A one-dimensional cluster A₂B₂ with contact forces

The real line holds two bosons A of mass 4 and two bosons B of mass 3. H = Σpᵢ²/2mᵢ + Σgᵢⱼδ(xᵢ − xⱼ) over six pairs (ħ = 1), where g(AA) = 1, g(AB) = −1 and g(BB) = −2. Is A₂B₂ stable, and where is the bottom E of its spectrum?

Decimal bounds, including those on the margin of stability, are rounded outwards (lower ones down, upper ones up). Percentages come from the printed bounds.

A pair of reduced mass μ has the cusp exp(−κ|x|), with κ = −μg: κ(AA) = −1 × 2 = −2, κ(AB) = 1 × 12/7 = 12/7 and κ(BB) = 2 × 3/2 = 3. So AB is bound at −½ × 12/7 × 1 = −6/7 and B₂ is bound at −½ × 3 × 2 = −3.

Hall–Post: the internal kinetic energy is the sum of the pairs' relative ones with weights (mᵢ + mⱼ)/14, and each weight divides that pair's energy. Dropping the AA repulsion leaves E ≥ −4 × (6/7)/(1/2) − 3/(3/7) = −97/7 ≥ −13.8572.

Barta: E is at least the least Hψ/ψ of any positive ψ. The product ψ of the six cusps cancels every δ, and decays in each gap at the rate a = Σκ of the pairs spanning it. With vᵢ = −∂ᵢ ln ψ/mᵢ, the four orderings up to reflection have
ordering | a | v | Hψ/ψ = −Σ½mv² | probability
AABB | 10/7, 48/7, 45/7 | −5/14, −19/14, 1/7, 15/7 | −25/98 − 361/98 − 3/98 − 675/98 = −76/7 | 93/577
ABAB | 10/7, 31/7, 45/7 | −5/14, −1, −1/2, 15/7 | −25/98 − 3/2 − 1/2 − 675/98 = −64/7 | 144/577
ABBA | 10/7, 31/7, 10/7 | −5/14, −1, 1, 5/14 | −25/98 − 3/2 − 3/2 − 25/98 = −172/49 | 324/577
BAAB | 45/7, 31/7, 45/7 | −15/7, 1/2, −1/2, 15/7 | −675/98 − 1/2 − 1/2 − 675/98 = −724/49 | 16/577
The least value, in BAAB, proves E ≥ −724/49 ≥ −14.7756. The probabilities go as 1/Πa, halved for ABBA and BAAB with no separate mirror image, and averaging gives E ≤ −3700/577 ≤ −6.4124.

The v need not be a gradient. Squaring ∂ᵢ + mᵢvᵢ proves E ≥ −max Σ½mv² whenever the separation speeds of two neighbours, before and after their exchange, add up to at least −2g: −2 for AA, 2 for AB and 4 for BB. The optimum rounds to this, with v reversed and negated in mirror images.
ordering | v | Σ½mv²
AABB | −0.17, −1.17, −0.11, 1.89 | 8.1719
ABAB | −0.84, −0.88, 0.06, 1.93 | 8.16735
ABBA | −1.13, −1, 1, 1.13 | 8.1076
BAAB | −1.54, 0.5, −0.5, 1.54 | 8.1148
In AABB, for instance, AA has 2 × (−1) = −2, AB has 1.06 + 0.94 = 2 with ABAB and BB has 2 × 2 = 4. Hence E ≥ −8.1719.

For an upper bound, let the rate in a gap depend freely on the two groups that it separates: a = 3 for A–AB₂, 6 for B–A₂B, 6.6 for A₂–B₂ and 5.7 for AB–AB.
ordering | probability, rounded to sum to 1 | v | Σ½mv² | contacts Σga
AABB | 0.2773 | −0.75, −0.9, 0.2, 2 | 8.805 | 3 − 6.6 − 12 = −15.6
ABAB | 0.3212 | −0.75, −0.9, −0.075, 2 | 8.351 | −3 − 5.7 − 6 = −14.7
ABBA | 0.3212 | −0.75, −0.9, 0.9, 0.75 | 4.680 | −3 − 11.4 − 3 = −17.4
BAAB | 0.0803 | −2, 0.075, −0.075, 2 | 12.02 | −6 + 5.7 − 6 = −6.3
The unrounded entries give E ≤ −7.5495, and sums of 3, 8 and 24 such functions, with identical particles told apart and then symmetrized, give −7.6613, −7.7278 and −7.7412 (1.5 s).

Against E ≤ −7.7412, relative gaps are 79% for Hall–Post, 91% for Barta and 5.3% for the unrounded v, whose bound is −8.1507 (10 ms). Dropping the AA repulsion lowers that to −9.345. Uncertified, the optimum's multipliers (and the trial state) give probability 0.320 (0.335) to ABAB, 0.361 (0.302) to AABB and 0.203 (0.278) to ABBA, the trial state's three likeliest orderings, while ⟨δ⟩ is 0.55 (1.08) for AA, 2.42 (2.37) for AB and 3.58 (3.52) for BB.

The same bound on the fragments gives thresholds of at least −6.0122 for A + AB₂, −3 for A₂ + B₂, −12/7 for AB + AB and at least −1.6021 for B + A₂B. So A₂B₂ is stable, by at least 1.7290, or about 22% of |E|.